Second-order bounds on the local spin of Cr in sextet CrF

CrF has a bond of 1.79 Å, with z pointing from Cr to F. Ĥ is the Coulomb Hamiltonian of 13 electrons (20 more are frozen) in 10 orbitals: 7σ² 8σ² 3π⁴ 9σ¹ 4π² 1δ² of Hartree–Fock (ROHF) in def2-TZVP, and the virtual combination closest to the MINAO space. Its rounded integrals define a finite-basis problem, not the continuum one. Energies are in Eh, with totals counted from E(ROHF) = −1142.859 Eh. The spin-averaged Fock levels are 7σ −1.454 (95% on F), 8σ −0.579 (94% on F), 3π −0.555 (98% on F), 9σ −0.111 (98% on Cr), 4π −0.104 (98% on Cr), 1δ −0.094 (100% on Cr) and 10σ 0.273 (93% on Cr). Percentages are uncertified weights of orbitals on atoms and, below, of vectors in excitations i → a of the ROHF determinant (only the largest are listed).

ψ is the lowest of 522 ⁶A₁ states (in C₂v), and A is the local spin of Cr, S² of the electrons in its valence atomic orbitals. Operators are projected on these states. Atomic orbitals are the valence MINAO functions, projected on the active orbitals and Löwdin-orthogonalized. Enclose ⟨A⟩ in ψ with a width quadratic in the error of the trial states φ: Ritz vectors in the Hartree–Fock determinant's Krylov spaces. A sharp floor under the second level may be used. Bounds are rounded outwards. Widths are taken from the printed bounds; other table entries, intermediate steps and diagnostics use unrounded values.

As exceptions, shares of the width and ratios quoted in the text come from the printed numbers. The bound s on the sine of φ's angle to ψ is rounded up.

On the ⁶A₁ states, verified factorizations give A₋ = 0.7 ≤ A ≤ A₊ = 12. The second ⁶A₁ level (99.8% 1δ → 10σ), rounded down, is β = 0.088. A verified Cholesky factorization of Ĥ − β plus a rank-one term proves that only ψ lies below it (this step needs the whole matrix, and is not timed below). Let E and a be the means in φ, r = (Ĥ − E)φ, σ = ‖r‖ and f = (A − a)φ. By Temple and Eckart, the sine of φ's angle to ψ is at most s = σ/√(σ² + (β − E)²).

For x ⊥ φ, subtracting [Ĥ, |x⟩⟨φ| − |φ⟩⟨x|] from A leaves ⟨A⟩ unchanged since ψ is an eigenstate (the hypervirial theorem). In φ, the mean becomes a′ = a − 2⟨r, x⟩ and the spread ρ = ‖f − Kx‖, where K is Ĥ − E projected off φ. Splitting ψ along and across φ then puts ⟨A⟩ between a′ ∓ 2sρ + s²(A∓ − a′ ∓ 2σ‖x‖), and solving Kx ≈ f removes the term linear in s.

Krylov 8 has E = −0.0038 and σ = 0.003632, so s = 0.003632/√(0.003632² + 0.0918²) ≈ 0.0396. It has a = 8.7912, ‖f‖ = 1.383 and ⟨r, f⟩ = −0.000714. On f, K has mean 0.67342 and root mean square 0.78482, so the best multiple is x = (0.67342/0.78482²) f = 1.09 f, with ρ = 1.383×√(1 − (0.67342/0.78482)²) ≈ 0.710. With x minimizing ρ among m vectors f, Kf, …:
m | ms | ρ | ‖x‖ | a′ | 2sρ | lower | upper
0 | – | 1.38 | 0 | 8.7912 | 0.109 | 8.66 | 8.91
1 | 3 | 0.710 | 1.51 | 8.7928 | 0.0561 | 8.72 | 8.86
2 | 11 | 0.401 | 2.24 | 8.7942 | 0.0317 | 8.749 | 8.831
4 | 19 | 0.145 | 2.66 | 8.7950 | 0.0115 | 8.770 | 8.812
8 | 27 | 0.0731 | 2.76 | 8.7954 | 0.00578 | 8.776 | 8.807
16 | 38 | 0.00721 | 2.87 | 8.7959 | 0.000570 | 8.782 | 8.802
32 | 59 | 8.28×10⁻⁶ | 2.87 | 8.7959 | 6.54×10⁻⁷ | 8.783 | 8.801

At m = 16 the bounds are 8.7959 − 0.000570 − 0.00156×(8.10 + 0.021) and 8.7959 + 0.000570 + 0.00156×(3.20 + 0.021). The two terms in ρ are then 5.7% of the width, against 87% at m = 0. The last x is 65% 8σ → 10σ, 14% 3π → 4π and 13% 9σ → 10σ, and its largest contributions to a′ − a are 0.0016 (9σ → 10σ), 0.0014 (8σ → 10σ) and 0.0013 (3π → 4π).

Diagonalization gives 8.7959, from which these errors are counted. Each row uses the first m within 15% of its best width, and the last column divides its width by 0.0923, the distance from ROHF's 8.7036 to the uncertified true 8.7959 (A₋ or A₊ marks a bound no better than that):
φ | dimension | σ | s | error of a | of the last a′ | width at m = 0 | m used | lower | upper | relative width
ROHF | 1 | 0.0742 | 0.645 | −0.092 | −0.0055 | 8.1 | 4 | 5.0 | 10.5 | 60
Krylov 2 | 2 | 0.0341 | 0.353 | −0.067 | −0.0032 | 3.3 | 4 | 7.6 | 9.4 | 20
Krylov 4 | 4 | 0.0243 | 0.257 | −0.032 | −0.00067 | 2.2 | 8 | 8.21 | 9.06 | 9.2
Krylov 6 | 6 | 0.00810 | 0.0879 | −0.0089 | 2.2×10⁻⁵ | 0.58 | 16 | 8.731 | 8.823 | 1.0
Krylov 8 | 8 | 0.00363 | 0.0396 | −0.0046 | 1.8×10⁻⁵ | 0.25 | 16 | 8.782 | 8.802 | 0.22
Krylov 12 | 12 | 0.00131 | 0.0143 | −0.0012 | 1.8×10⁻⁶ | 0.082 | 32 | 8.7942 | 8.7966 | 0.026

From Krylov 2 to Krylov 12, s falls 25-fold, the plain width 40-fold and the corrected one 750-fold. The ROHF value, 8.70364, is first excluded by Krylov 6, and Krylov 12 proves that correlation in this space raises ⟨A⟩ by 0.0905 to 0.0930.

Changing Cr–F from 1.79 Å, with new orbitals, Krylov 12 gives:
Cr–F | ROHF | range | s | m | ρ | a′ | lower | upper
1.60 Å | 8.676 | [0.7, 12] | 0.0083 | 16 | 0.0031 | 8.79342 | 8.79280 | 8.79369
2.00 Å | 8.709 | [0.7, 12] | 0.019 | 32 | 1.5×10⁻⁵ | 8.7781 | 8.7754 | 8.7792
2.10 Å | 8.707 | [0.7, 12] | 0.021 | 32 | 2.2×10⁻⁵ | 8.7668 | 8.7635 | 8.7682

So ⟨A⟩ is higher at 1.79 Å than at any other value shown.